A moment hierarchy for spins 1/2 on a ring of 28

All 28 sites have spin s = 1/2. H = Σ J Sᵢ·Sⱼ over 28 bonds:
J = 1 on the path 1–2–…–28, 1–28
It has 2.7×10⁸ states and 56 site symmetries. Enclose its ground-state energy E₀.

Bounds are rounded outwards (lower ones down, upper ones up). Gaps and percentages come from the printed bounds.

Luttinger–Tisza. The matrix J has det(x − J) = x²(x + 2)(x − 2)(x³ − x² − 2x + 1)²(x³ + x² − 2x − 1)²(x⁶ − 7x⁴ + 14x² − 7)². Its lowest eigenvalue is −2, so J + μ ⪰ 0 for μ = 2. Then H + ½Σ μSᵢ² is a sum of squares, and E₀ ≥ −½Σ μ s(s+1) = −½(28×2×0.75) ≥ −21.000. With s² instead, unentangled states have ⟨H⟩ ≥ −7.000.

Or split H into solvable pieces and their symmetry images, and add up the minima. S(A) sums the spins on the sites A:
  0.5 S₁·S(2,28) ≥ −0.5×(1/2)×(1 + 1) = −0.5 [28 images]
Pairs in several pieces get their full J: 2×0.5 = 1 on 1–2 (and pairs equivalent by symmetry). So E₀ ≥ −28×0.5 = −14. Luttinger–Tisza's optimum would make 0.5 S₁·S(2,28) ≈ −0.75, below its minimum.

Singlets on 1–28, 2–3, 4–5, 6–7, 8–9, 10–11, 12–13, 14–15, 16–17, 18–19, 20–21, 22–23, 24–25, 26–27 give E₀ ≤ −14×0.75 = −10.5.

Matrix-product states of spin 0 keeping 10, 30 and 100 multiplets (2 s) certify E₀ ≤ −12.432, −12.4376 and −12.4376. From below, minimize ⟨H⟩ over moments that obey ⟨O†O⟩ ≥ 0 for O in a growing span of operators, and two commutator conditions that any ground state meets. Quadratics are Sᵢ·Sⱼ, Sᵢ×Sⱼ and the symmetric traceless tensors SᵢᵃSⱼᵇ. Gaps are relative to the best trial energy, −12.4376:
  the identity and the 28 spins, which is Luttinger–Tisza with the best μ (14 moments, <0.1 s): E₀ ≥ −21.000, gap 69%
  + quadratics on the 28 bonds (53 moments, <0.1 s): E₀ ≥ −12.574, gap 1.1%
  + quadratics on 56 pairs within distance 2 (125 moments, 0.2 s): E₀ ≥ −12.573, gap 1.1%
  + quadratics on all 378 pairs (1246 moments, 11 s): E₀ ≥ −12.465, gap 0.22%
  + ⟨[H, Sᵢ·Sⱼ×Sₖ]⟩ = 0 (1246 moments, 9 s): E₀ ≥ −12.453, gap 0.12%
  + ⟨[O†, [H, O]]⟩ ≥ 0 (1246 moments, 27 s): E₀ ≥ −12.4463, gap 0.070%
  + Sᵢ(Sⱼ·Sₖ) and Sᵢ·Sⱼ×Sₖ on connected sites (1375 moments, 25 s): E₀ ≥ −12.4390, gap 0.011%
So −0.44425 ≤ E₀/28 ≤ −0.44420. Entanglement gains at least −7 + 12.4376 = 5.4376, and the enclosure's width, 0.0014, is 0.026% of that.

The quadratics gain 8.535 in reaching −12.465. That bound falls to −12.482 (under 1% of the gain lost) without Sᵢ·Sⱼ, falls to −12.488 (under 1% of the gain lost) without Sᵢ×Sⱼ and falls to −12.482 (under 1% of the gain lost) without the tensors.

Uncertified mean ⟨Sᵢ·Sⱼ⟩ in the last relaxation (trial state in brackets), for 280 of the 378 pairs:
  distance 1: −0.444 (−0.444) on 28 pairs like 1–2
  distance 2: 0.183 (0.183) on 28 pairs like 1–3
  distance 3: −0.153 (−0.153) on 28 pairs like 1–4
  distance 4: 0.106 (0.107) on 28 pairs like 1–5
  distance 5: −0.097 (−0.097) on 28 pairs like 1–6
  distance 6: 0.078 (0.078) on 28 pairs like 1–7
  distance 7: −0.074 (−0.074) on 28 pairs like 1–8
  distance 8: 0.064 (0.064) on 28 pairs like 1–9
  distance 9: −0.062 (−0.062) on 28 pairs like 1–10
  distance 10: 0.056 (0.056) on 28 pairs like 1–11
The pieces' gap of 13% arises as the trial state's unrounded correlations give 0.5 S₁·S(2,28) ≈ −0.44 against −0.5.

With ⟨H⟩ at most the trial energy, quadratics and commutators certify that in any ground state ⟨Sᵢ·Sⱼ⟩, averaged over the 28 pairs like 1–3, is in [0.18, 0.186], out of [−0.75, 0.25]. Likewise S(S+1) ≤ 0.3, so the total spin is 0. As no loop is frustrated, Lieb–Mattis agrees.